Ground state of a quantum graph with three independent loops and eight Dirichlet ends

The wires are AB, AC, AG, BE, CD, DF, EG, FI, GH, GJ, HI, HK, JK, BO, CO, DO, EO, FO, IO, JO, KO of length 1. On each, the Hamiltonian is −d²/dx². At an end marked O, ψ = 0. At the vertices A to K, ψ is continuous and its outgoing slopes add up to zero. Bound the lowest level λ₁.

Bounds are rounded outwards (lower ones down, upper ones up), and the tabulated energies are rounded up. Gaps come from the printed bounds.

The total length is 21, and every point has two routes to O that share no wire, so rearrangement onto an interval gives λ₁ ≥ π²/441 ≥ 0.0223.

The torsion function w solves −w″ = 1. Its vertex values, named after the vertices, obey Σ(own − neighbour's)/ℓ = Σℓ/2, summed over a vertex's wires, of lengths ℓ:

6A − 2B − 2C − 2G = 3
−2A + 6B − 2E = 3
−2A + 6C − 2D = 3
−2C + 6D − 2F = 3
−2B + 6E − 2G = 3
−2D + 6F − 2I = 3
−A − E + 4G − H − J = 2
−2G + 6H − 2I − 2K = 3
−2F − 2H + 6I = 3
−2G + 6J − 2K = 3
−2H − 2J + 6K = 3

So (A, B, C, D, E, F, G, H, I, J, K) = (567, 428, 396, 339, 435, 339, 595, 567, 396, 435, 428)/188.

wire | ℓ | w, with x from the first end | maximum | ∫w | ∫w²
AB | 1 | 567/188 − 45x/188 − x²/2 | 3.016 at A | 2.72961 | 7.498
AC | 1 | 567/188 − 77x/188 − x²/2 | 3.016 at A | 2.64450 | 7.064
AG | 1 | 567/188 + 61x/94 − x²/2 | 3.2265 at x = 61/94 | 3.17376 | 10.076
BE | 1 | 107/47 + 101x/188 − x²/2 | 2.421 at x = 101/188 | 2.37855 | 5.659
CD | 1 | 99/47 + 37x/188 − x²/2 | 2.126 at x = 37/188 | 2.03812 | 4.163
DF | 1 | 339/188 + x/2 − x²/2 | 1.928 at x = 1/2 | 1.88652 | 3.560
EG | 1 | 435/188 + 127x/94 − x²/2 | 3.165 at G | 2.82270 | 8.029
FI | 1 | 339/188 + 151x/188 − x²/2 | 2.126 at x = 151/188 | 2.03812 | 4.163
GH | 1 | 595/188 + 33x/94 − x²/2 | 3.2265 at x = 33/94 | 3.17376 | 10.076
GJ | 1 | 595/188 − 33x/94 − x²/2 | 3.165 at G | 2.82270 | 8.029
HI | 1 | 567/188 − 77x/188 − x²/2 | 3.016 at H | 2.64450 | 7.064
HK | 1 | 567/188 − 45x/188 − x²/2 | 3.016 at H | 2.72961 | 7.498
JK | 1 | 435/188 + 87x/188 − x²/2 | 2.421 at x = 87/188 | 2.37855 | 5.659
BO | 1 | 107/47 − 167x/94 − x²/2 | 107/47 at B | 1.22163 | 1.926
CO | 1 | 99/47 − 151x/94 − x²/2 | 99/47 at C | 1.13652 | 1.663
DO | 1 | 339/188 − 245x/188 − x²/2 | 1.803 at D | 0.98493 | 1.242
EO | 1 | 435/188 − 341x/188 − x²/2 | 2.314 at E | 1.24025 | 1.986
FO | 1 | 339/188 − 245x/188 − x²/2 | 1.803 at F | 0.98493 | 1.242
IO | 1 | 99/47 − 151x/94 − x²/2 | 99/47 at I | 1.13652 | 1.663
JO | 1 | 435/188 − 341x/188 − x²/2 | 2.314 at J | 1.24025 | 1.986
KO | 1 | 107/47 − 167x/94 − x²/2 | 107/47 at K | 1.22163 | 1.926

For a positive function, the least value of −w″/w is a lower bound (Barta), so λ₁ ≥ 1/max w ≥ 0.3099. As a trial state, w gives λ₁ ≤ ∫w/∫w² ≈ 42.628/102.17, at most 0.4173.

Grounding one more vertex (ψ = 0 there) gives a lowest level of at most λ₂. The new torsion function peaks at 2.354 for A, 2.704 for B, 2.869 for C, 3.034 for D, 2.512 for E, 3.034 for F, 1.608 for G, 2.354 for H, 2.869 for I, 2.512 for J and 2.704 for K. With G grounded it has A = 126/89, B = 114/89, C = 261/178, D = 132/89, E = 165/178, F = 132/89, H = 126/89, I = 261/178, J = 165/178, K = 114/89 and peaks on DF, so Barta gives λ₂ ≥ 0.621.

With more digits, the energy of w is 42.62766/102.1712 ≈ 0.417218, and its variance is 21/102.1712 − 0.417218² ≈ 0.031467. Temple's bound is 0.417218 − 0.031467/(0.621 − 0.417218), so λ₁ ≥ 0.2628, no better than Barta's 0.3099. Each further step solves −v″ = w and replaces w by v. The table gives its energy and variance, and Temple's bound both with λ₂ ≥ 0.621 and with λ₂ ≥ 0.951, which an exact count of levels proves.

step | upper | variance | lower, with 0.621 | with 0.951 | smaller gap/upper | time so far
1 | 0.41722 | 0.031467 | 0.2628 | 0.3582 | 14% | <1 ms
2 | 0.4082 | 0.00077 | 0.4045 | 0.4067 | 0.37% | 3 ms
3 | 0.407266 | 0.00010 | 0.40679 | 0.40708 | 0.046% | 6 ms
4 | 0.407131 | 1.6×10⁻⁵ | 0.407056 | 0.407101 | 0.0074% | 10 ms